Density-matrix bounds for 2-azabutadiene (H₂CCHNCH₂) as it twists about C1–C2, (8e, 7o)

The model geometry is C1, with these bond lengths in Å: C1–C2 1.33; C2–N 1.37; C3–N 1.25; C1–H1 1.07; C1–H2 1.08; C2–H3 1.08; C3–H4 1.08; C3–H5 1.09. Angles: N–C2–C1 125°, C3–N–C2 124°, H3–C2–C1 122°, H1–C1–C2 122°, H2–C1–C2 121°, H4–C3–N 118°, H5–C3–N 124°. Dihedrals: C3–N–C2–C1 52°, N–C2–C1–H1 172°, H2–C1–C2–N −4°, H4–C3–N–C2 −176°, H5–C3–N–C2 5°, H3–C2–C1–H1 0°. From there the two halves turn rigidly about C1–C2, until the dihedral H1–C1–C2–N is θ = 0°, 30°, 60°, 90°, 120°, 150° and 180°. At each point H is the Coulomb Hamiltonian of 8 electrons in the 7 natural orbitals of a singlet CASSCF/6-31G solution, with 11 inner orbitals kept full. This finite model is defined by its integrals in double precision, and its lower bounds say nothing about the continuum.

Orbitals at 180° (main atomic weights):
1: on N; N 2p 48%, N 2s 33%
2: σ(C1–C2); C1 2p 38%, C2 2p 36%
3: π(C1–C2); C2 2p 40%, C1 2p 38%
4: π(C3–N); C3 2p 41%, N 2p 38%
5: π*(C3–N); C3 2p 46%, N 2p 33%
6: π*(C1–C2, C2–N); C2 2p 44%, C1 2p 34%
7: σ*(C1–C2); C1 2p 26%, C2 2s 24%, C2 2p 24%

E(θ) is H's lowest singlet eigenvalue, in millihartree (mEh) from −170.825 hartree. The correlation energy will mean its depth below the restricted Hartree–Fock solution of H that is reached from Φ, the closed-shell determinant of these orbitals with most weight in that state. How do the lower bounds hold up along this path, and do MP2 or coupled cluster fall below them?

Energy bounds are rounded outwards (lower ones down, upper ones up), and MP2, CCSD and CCSD(T) energies towards E. The bounds' gaps, and the percentages that follow, come from the printed numbers.

⟨H⟩ is linear in the one- and two-electron density matrices (the moments), so its minimum under conditions that every state obeys is a lower bound, here certified in interval arithmetic. The minimizing moments are called the optimum. With annihilators a, occupations n = a†a and their total N, ⟨B†B⟩ ≥ 0 for any linear combination B of monomials aa (D), a†a† (Q) or a†a (G). For aaa (T1) or a†aa (T2), the three-electron terms cancel in ⟨B†B + BB†⟩ ≥ 0. The moments are spin-invariant, and obey the sum rules ⟨X(N − 8)⟩ = ⟨XS_z⟩ = 0 for X = 1 or a†a.

Full CI gives the trial state Ψ, which is numerically exact, so the gaps below are the lower bounds' own slack.
θ | natural occupations | weight of Φ | correlation energy | E ≤
0° | 2.00 1.98 1.93 1.91 0.10 0.07 0.02 | 0.91 | 93.5 | −93.920
30° | 2.00 1.98 1.92 1.90 0.10 0.08 0.02 | 0.90 | 94.6 | −67.463
60° | 2.00 1.98 1.91 1.82 0.19 0.09 0.02 | 0.86 | 101 | −7.033
90° | 1.99 1.99 1.91 1.43 0.57 0.10 0.01 | 0.67 | 126 | 28.478
120° | 1.99 1.98 1.92 1.87 0.13 0.09 0.02 | 0.88 | 100 | −35.906
150° | 2.00 1.98 1.93 1.90 0.10 0.07 0.02 | 0.91 | 95.0 | −82.620
180° | 2.00 1.98 1.93 1.91 0.10 0.07 0.02 | 0.91 | 93.5 | −94.172

Lower bounds, with each gap as a share of the correlation energy:
θ | DQ | DQG | DQG+T1 | DQG+T1+T2
0° | −279.5 (198%) | −98.40 (4.8%) | −95.378 (1.6%) | −94.032 (0.12%)
30° | −255.2 (198%) | −72.34 (5.2%) | −68.975 (1.6%) | −67.578 (0.12%)
60° | −261 (251%) | −14.09 (7.0%) | −9.016 (2.0%) | −7.172 (0.14%)
90° | −291 (254%) | 18.12 (8.2%) | 25.23 (2.6%) | 28.261 (0.17%)
120° | −315 (279%) | −43.31 (7.4%) | −38.24 (2.3%) | −36.085 (0.18%)
150° | −298 (227%) | −87.92 (5.6%) | −84.323 (1.8%) | −82.751 (0.14%)
180° | −280.8 (200%) | −98.69 (4.8%) | −95.643 (1.6%) | −94.284 (0.12%)
mean seconds | 0.2 | 0.4 | 0.9 | 7.0

Next is the DQG optimum, uncertified. An eigenvalue is the least value of a condition's mean square over B with coefficients of norm 1 (– if above −10⁻⁵).
θ | DQG gap | largest difference from Ψ's occupations | T1 eigenvalue | T2 eigenvalue | gap closed by T1
0° | 4.48 | 0.0069 | −0.0048 | −0.0081 | 67%
30° | 4.877 | 0.0090 | −0.0055 | −0.0090 | 69%
60° | 7.057 | 0.015 | −0.0074 | −0.012 | 72%
90° | 10.358 | 0.013 | −0.014 | −0.021 | 69%
120° | 7.404 | 0.018 | −0.0057 | −0.010 | 68%
150° | 5.30 | 0.010 | −0.0049 | −0.0084 | 68%
180° | 4.518 | 0.0070 | −0.0048 | −0.0080 | 67%

At 90°, where the DQG gap is largest in mEh, Ψ has the leading weights |2222000⟩ 0.669, |2220200⟩ 0.259, |2202020⟩ 0.022 (digits are occupations of that point's natural orbitals, in order). The DQG optimum violates T2, for example on orbitals 5 [nonbonding] and 7 [σ*(C1–C2)]. For B = a†₇↓a₇↑a₅↑ (braces are anticommutators), {B†, B} = n₅↑n₇↑(1−n₇↓) + (1−n₅↑)(1−n₇↑)n₇↓ = n₇↓ + n₅↑n₇↑ − n₅↑n₇↓ − n₇↑n₇↓ has the mean 0.0005 in Ψ, but −0.0020 in that optimum. Alone, this inequality gives E ≥ 18.66, closing 5.2% of the gap.

That optimum also violates T1, for example on orbitals 2 [σ(C1–C2)], 5 [nonbonding] and 7 [σ*(C1–C2)]. For B = a₇↑a₅↑a₂↑, {B†, B} = n₂↑n₅↑n₇↑ + (1−n₂↑)(1−n₅↑)(1−n₇↑) = 1 − n₂↑ − n₅↑ − n₇↑ + n₂↑n₅↑ + n₂↑n₇↑ + n₅↑n₇↑ has the mean 0.0003 in Ψ, but −0.0008 in that optimum. Alone, this inequality gives E ≥ 18.17, closing 0.5% of the gap.

At 180°, Ψ has the leading weights |2222000⟩ 0.909, |2220200⟩ 0.026, |2211110⟩ 0.016. The DQG optimum violates T2, for example on orbitals 2 [σ(C1–C2)], 3 [π(C1–C2)], 6 [π*(C1–C2, C2–N)] and 7 [σ*(C1–C2)]. Take B₁ = a†₆↓a₇↑a₃↑ and B₂ = a†₇↓a₇↑a₂↑.
rounded mean of | Ψ | DQG
{B₁†, B₁} = n₃↑(1−n₆↓)n₇↑ + (1−n₃↑)n₆↓(1−n₇↑) = n₆↓ − n₃↑n₆↓ + n₃↑n₇↑ − n₆↓n₇↑ | 0.0249 | 0.0277
{B₂†, B₂} = n₂↑n₇↑(1−n₇↓) + (1−n₂↑)(1−n₇↑)n₇↓ | 0.0012 | 0.0005
{B₁†, B₂} = −[n₇↑ + (1−n₇↑)]a†₃↑a†₇↓a₆↓a₂↑ = −a†₃↑a†₇↓a₆↓a₂↑ | −0.0042 | −0.0052
In the last column the cross term's size exceeds the Cauchy–Schwarz limit √(0.0277×0.0005) = 0.0037. For B = B₁ + 4B₂, ⟨B†B + BB†⟩ = 0.0277 + 16×0.0005 − 8×0.0052 = −0.0059, against 0.0105 in Ψ. Alone, this 2×2 block gives E ≥ −98.64, closing 1.1% of the gap.

That optimum also violates T1, for example on orbitals 2 [σ(C1–C2)], 3 [π(C1–C2)] and 7 [σ*(C1–C2)]. Take B₁ = a₇↓a₃↑a₂↑ and B₂ = a₇↑a₃↓a₂↑.
rounded mean of | Ψ | DQG
{B₁†, B₁} = n₂↑n₃↑n₇↓ + (1−n₂↑)(1−n₃↑)(1−n₇↓) = 1 − n₂↑ − n₃↑ − n₇↓ + n₂↑n₃↑ + n₂↑n₇↓ + n₃↑n₇↓ | 0.00270 | 0.00184
{B₂†, B₂} = n₂↑n₃↓n₇↑ + (1−n₂↑)(1−n₃↓)(1−n₇↑) | 0.00110 | 0.00087
{B₁†, B₂} = [n₂↑ + (1−n₂↑)]a†₃↑a†₇↓a₇↑a₃↓ = a†₃↑a†₇↓a₇↑a₃↓ | 0.00114 | 0.00169
In the last column the cross term's size exceeds the Cauchy–Schwarz limit √(0.00184×0.00087) = 0.00127. For B = B₁ − B₂, ⟨B†B + BB†⟩ = 0.00184 + 0.00087 − 2×0.00169 = −0.00067, against 0.00152 in Ψ. Alone, this 2×2 block gains next to nothing.

MP2, CCSD (iterated from the CISD amplitudes) and CCSD(T) are floating-point values for the same H, on the restricted Hartree–Fock solution that Φ relaxes to. A value below a lower bound is marked with the first rung that shows it. Unmarked values lie above E.
θ | HOMO–LUMO gap (hartree) | MP2 | CCSD | CCSD(T)
0° | 0.55 | −64.4 | −93.48 | −93.68
30° | 0.53 | −36.6 | −66.97 | −67.20
60° | 0.43 | 32.0 | −6.21 | −6.69
90° | 0.33 | 93.5 | 30.5 | 28.09 < DQG+T1+T2
120° | 0.47 | −1.2 | −35.08 | −35.56
150° | 0.53 | −52.2 | −82.10 | −82.36
180° | 0.55 | −64.7 | −93.73 | −93.93
CCSD(T) is below this H's exact energy at 90°, by at least 28.261 − 28.09 = 0.171 mEh (0.14% of the correlation energy).

One point's lower bound and another's upper bound enclose E(90°) − E(180°), which the trial energies put at 122.65.
conditions | at least | at most | width over that
DQG | 18.12 − (−94.172) = 112.292 | 28.478 − (−98.69) = 127.168 | 12%
DQG+T1 | 25.23 − (−94.172) = 119.402 | 28.478 − (−95.643) = 124.121 | 3.8%
DQG+T1+T2 | 28.261 − (−94.172) = 122.433 | 28.478 − (−94.284) = 122.762 | 0.27%
DQG+T1+T2 proves that 180° is the lowest of these points in this orbital space, whereas DQG+T1 cannot rule out 0°.